Heat-bath dynamics of the paths of a 3-state Markov chain

A doubly infinite sequence of the letters a, b, c is a stationary Markov chain, whose transition matrix is [[3,2,1], [2,0,4], [2,2,2]]/6. At rate 1 each site is redrawn given all the others. Bound the generator's gap Δ in equilibrium.

All bounds are rounded outwards (lower ones down, upper ones up). The percentage width comes from the printed bounds, as does the percentage after “at least”, which is rounded down.

Minus the generator is H = Σhᵢ, with projectors hᵢ = 1 − (conditional average over site i). In each context, with a dot for that site, the odds of a:b:c are
9:4:2 in a·a
3:0:1 in a·b
3:8:2 in a·c
3:0:4 in b·a
1:0:2 in b·b
1:0:4 in b·c
3:2:2 in c·a
1:0:1 in c·b
1:4:2 in c·c
The moves connect all fillings of 2 or more sites, so only constants are invariant.

Path coupling gives Δ ≥ κ if a one-site difference between two copies always heals faster, by κ, than it spreads. The same update rule extends to forbidden configurations, so the copies may pass through those. The difference heals at rate 1, and spreads at the total variation by which it shifts a neighbour's law. When the site beyond is a, b, c, that is:
difference | left | right | worst total
a/b | 4/15, 2/21, 2/7 | 46/105, 5/12, 42/65 | 424/455
a/c | 24/65, 8/35, 2/7 | 6/35, 1/4, 12/91 | 161/260
b/c | 8/13, 2/15, 4/7 | 2/7, 1/6, 4/7 | 108/91
So κ = 1 − 108/91 = −17/91, which fails.

H² is H plus anticommutators, and only nearby ones can be negative. They obey {hᵢ,hⱼ} ≥ −c(hᵢ + hⱼ), with c the largest canonical correlation below 1 between the two sites, given the rest. The leading cases, one for each nonzero value:
context | joint weights | c²
a··a | [[27,12,6], [12,0,16], [6,4,4]] | 31850x² − 7301x + 72 = 0, x = 0.2189
a··b | [[9,0,3], [4,0,8], [2,0,2]] | 88/585
a··c | [[9,24,6], [4,0,16], [2,8,4]] | 88725x² − 34337x + 216 = 0, x = 0.3806
b··a | [[9,4,2], [0,0,0], [12,8,8]] | 0.03664
b··b | [[3,0,1], [0,0,0], [4,0,4]] | 8²/(4·8·7·5) = 2/35
b··c | [[3,8,2], [0,0,0], [4,16,8]] | 0.02595
c··a | [[9,4,2], [6,0,8], [6,4,4]] | 36015x² − 7399x + 108 = 0, x = 0.1896
c··b | [[3,0,1], [2,0,4], [2,0,2]] | 5/42
c··c | [[3,8,2], [2,0,8], [2,8,4]] | 22295x² − 7826x + 72 = 0, x = 0.3416
So c ≤ 0.617: H² ≥ (1 − 2c)H has coefficient −0.234 and fails.

The transfer matrix on a, b, c is [[3,2,1], [2,0,4], [2,2,2]]/6. From (3x + 1)(6x − 1)(x − 1) = 0 its top eigenvalue is 1, with left vector (8, 5, 7) and right (1, 1, 1). So P(aa) = 1/5, P(ab) = 2/15, P(ac) = 1/15, P(ba) = 1/12, P(bc) = 1/6, P(ca) = 7/60, P(cb) = 7/60, P(cc) = 7/60.

Upper bounds. A test function Σₓe^(ikx)uₓ gives Δ ≤ f/S, its Dirichlet form over its variance, per site. Below, [w] is 1 where the string w occurs and 0 elsewhere. For u = [b] at k = π, f sums probability × rate × |change|² over one direction of each move that contributes: a(b→a)a 2/45 × 3/5 × 1; a(b→a)c 4/45 × 3/13 × 1; a(c→b)a 1/45 × 4/15 × 1; a(c→b)c 1/45 × 8/13 × 1; c(b→a)a 7/180 × 3/7 × 1; c(b→a)c 7/90 × 1/7 × 1; c(c→b)a 7/180 × 2/7 × 1; c(c→b)c 7/180 × 4/7 × 1. S is the Fourier sum of the covariances at all distances. The best few distinct bounds from each length of string, with k the best multiple of π/2 or π/3 for each u:
u | mean | covariance at distance 0, 1, … | k | S | f | Δ ≤
[a] | 2/5 | 6/25, 1/25, 1/150 | 0 | 42/125 | 0.205 | 0.611
[b] | 1/4 | 3/16, −1/16, 1/48 | π | 3/8 | 0.128 | 0.342
[a] − [b] | 3/20 | 251/400, −47/1200, 149/3600 | π | 229/280 | 0.483 | 0.591
[b] − [c] | −1/10 | 59/100, −53/300, 14/225 | π | 79/70 | 0.417 | 0.370
[bc] | 1/6 | 5/36, −1/36, 1/108 | π | 2/9 | 0.121 | 0.545
[cb] | 7/60 | 371/3600, −49/3600, 133/10800 | π | 59/360 | 25/216 | 125/177
[bcb] | 1/18 | 17/324, −1/324, 1/108 | π | 7/81 | 661/8190 | 0.934
[cbc] | 7/90 | 581/8100, −49/8100, 91/8100 | π | 44/405 | 0.1062 | 0.978
Optimizing u on 2, 3, 4, 5, 6 sites (5, 14, 38, 104, 284 parameters, 0.3 s) gives Δ ≤ 0.321, 0.30369, 0.303517, 0.303513, 0.303513 at k = π.

Lower bounds. Let εₘ be the least nonzero level of m consecutive terms with the worst fixed boundary. Terms more than 1 apart commute, so their products are ≥ 0, and ‖h‖ ≤ 1. Squaring the block and adding its translates, as Knabe did, then gives Δ ≥ (mεₘ − 1)/(m − 1). Gosset and Mozgunov's weights j(m + 1 − j) on the terms give (35/32)(ε₅ − 1/7) at m = 5. A semidefinite program also finds a γ for which H² − γH splits into positive m-term pieces and positive distant products, so Δ ≥ γ.
m | largest matrix | εₘ ≥ | that boundary | Knabe | Gosset–Mozgunov | unknowns in the program | γ | seconds
2 | 8 | 0.3830 | a…c | none | none | 17 | 0.0353 | 0.03
3 | 22 | 0.3551 | a…c | 0.0326 | 0.0765 | 178 | 0.287 | 0.07
4 | 60 | 0.3392 | a…c | 0.118 | 0.165 | 1470 | 0.303472 | 1
5 | 164 | 0.3301 | a…c | 0.162 | 0.204 | – | not run | 0.08

So 0.303472 ≤ Δ ≤ 0.303513, a width of 0.014% of the upper bound. The level ε₅ exceeds Δ by at least 8.7%.